Three proposed lower bounds for masses 1, 1 and 1 and charges −1, −1 and 3

In the 3D continuum (ħ = 1), three particles with masses 1, 1 and 1 and charges −1, −1 and 3 have
H = p₁²/2 + p₂²/2 + p₃²/2 + 1/r₁₂ − 3/r₁₃ − 3/r₂₃.
E is the bottom of the spectrum at zero total momentum, with no exchange symmetry imposed.
Test these claims.
(a) Particle 1 has at least −9/4, and screens particle 2's attraction from 3 to 2, so E ≥ −9/4 − (1/2)·2²/2.
(b) Give each attracted particle half of p₃²/2, for reduced masses 2/3 and 2/3, and drop the repulsion: E ≥ −(2/3)·3²/2 − (2/3)·3²/2.
(c) With reduced masses 1/2 and 1/2, the cross term p₁·p₂ vanishes for s orbitals and the repulsion is positive, so E ≥ −9/4 − 9/4.

Final and intermediate bounds are rounded outwards (lower ones down, upper ones up), with their coefficients rounded in the safe direction. Gaps come from the printed bounds.

1. A trial state. Any state's mean energy bounds E from above. Put r₁₂ = x + y, r₁₃ = x + z, r₂₃ = y + z, with volume r₁₂r₁₃r₂₃ dx dy dz. For the weight exp(−αx − βy − γz), let Π = αβγ. In units of 1/Π³, the overlap (the integral of 1) is 2(α + β + γ)(αβ + αγ + βγ) − 4Π, and the integral of 1/r₁₂ is 2α²β² + (α + β + γ)Π. By parts, ψ = e^(−F) has ⟨p²⟩ = ⟨∇²F⟩/2. Between two exponentials with exponents a, b and a′, b′ at a particle, its p² gives (a + b)(a′ + b′) − (ab′ + a′b)(1 − cos θ), with θ the angle there, and the integral of 1 − cos θ₁ is 4α²(β + γ). Take ψ = φ + χ, with φ = exp(−r₁₂ − 3r₁₃ − 6r₂₃) and χ = exp(−r₁₂ − 6r₁₃ − 3r₂₃).
φ² has (α, β, γ) = (8, 14, 18), Π = 2016 and overlap 2·40·508 − 4·2016 = 32576. 1/r₁₂ gives 2·112² + 80640 = 105728, 1/r₁₃ gives 2·144² + 80640 = 122112 and 1/r₂₃ gives 2·252² + 80640 = 207648.
Then p₁² gives 105728 + 3·122112 = 472064, p₂² gives 105728 + 6·207648 = 1351616 and p₃² gives 3·122112 + 6·207648 = 1612224. The kinetic energy is (1/2)·472064 + (1/2)·1351616 + (1/2)·1612224 = 1717952 and the net attraction is −105728 + 3·122112 + 3·207648 = 883552.
φχ has (α, β, γ) = (11, 11, 18), Π = 2178 and overlap 2·40·517 − 4·2178 = 32648. 1/r₁₂ gives 2·121² + 87120 = 116402, 1/r₁₃ gives 2·198² + 87120 = 165528 and 1/r₂₃ gives 2·198² + 87120 = 165528. The three 1 − cos θ give 14036, 14036 and 28512.
Then p₁² gives 28·32648 − 9·14036 = 787820, p₂² gives 28·32648 − 9·14036 = 787820 and p₃² gives 81·32648 − 45·28512 = 1361448. The kinetic energy is (1/2)·787820 + (1/2)·787820 + (1/2)·1361448 = 1468544 and the net attraction is −116402 + 3·165528 + 3·165528 = 876766.
χ² mirrors φ², so φχ counts with the relative weight (112/121)³ ≈ 0.7930452. The sums are about 58467.3 for the norm, 2882570 for the kinetic energy and 1578870 for the attraction.
Multiplying the exponents by λ gives ⟨H⟩ ≤ 49.303λ² − 27.004λ. At λ ≈ 0.2739, E ≤ −27.004²/(4·49.303) ≤ −3.697.

2. A bound that holds. Dropping p₃²/2 leaves the masses 1 and 1 around a fixed centre. Without 1/r₁₂ the ground state is exp(−3r₁₃ − 3r₂₃), at −9/2 − 9/2 = −9, and the next level is 27/8 higher. The bare ground state has ⟨r₁₂⟩ = 35/(16·3) = 35/48, so by Cauchy–Schwarz 1/r₁₂ is at least 1/(35/48) times its projector. That lifts this one state and leaves the next level where it is.
E ≥ −9 + min(1/(35/48), 27/8) = −267/35 ≥ −7.629.

3. The claims.
(a) comes to −3.25, and is false: the trial state lies at least 0.447 below it. By Newton's theorem 1/r₂₃ is the most that a spherical cloud can repel, so this is an upper bound.
(b) comes to −6, and is sound. The two atoms don't commute, but a sum of operators is at least the sum of their minima.
(c) comes to −4.5, which the bounds here don't decide. The argument fails. The term p₁·p₂ takes both signs, and a correlated state can make it negative.

Result: −6 ≤ E ≤ −3.697. Relative to the trial state's total binding, 3.697, the gaps are 106% (Bazley) and 62.3% (claim (b)).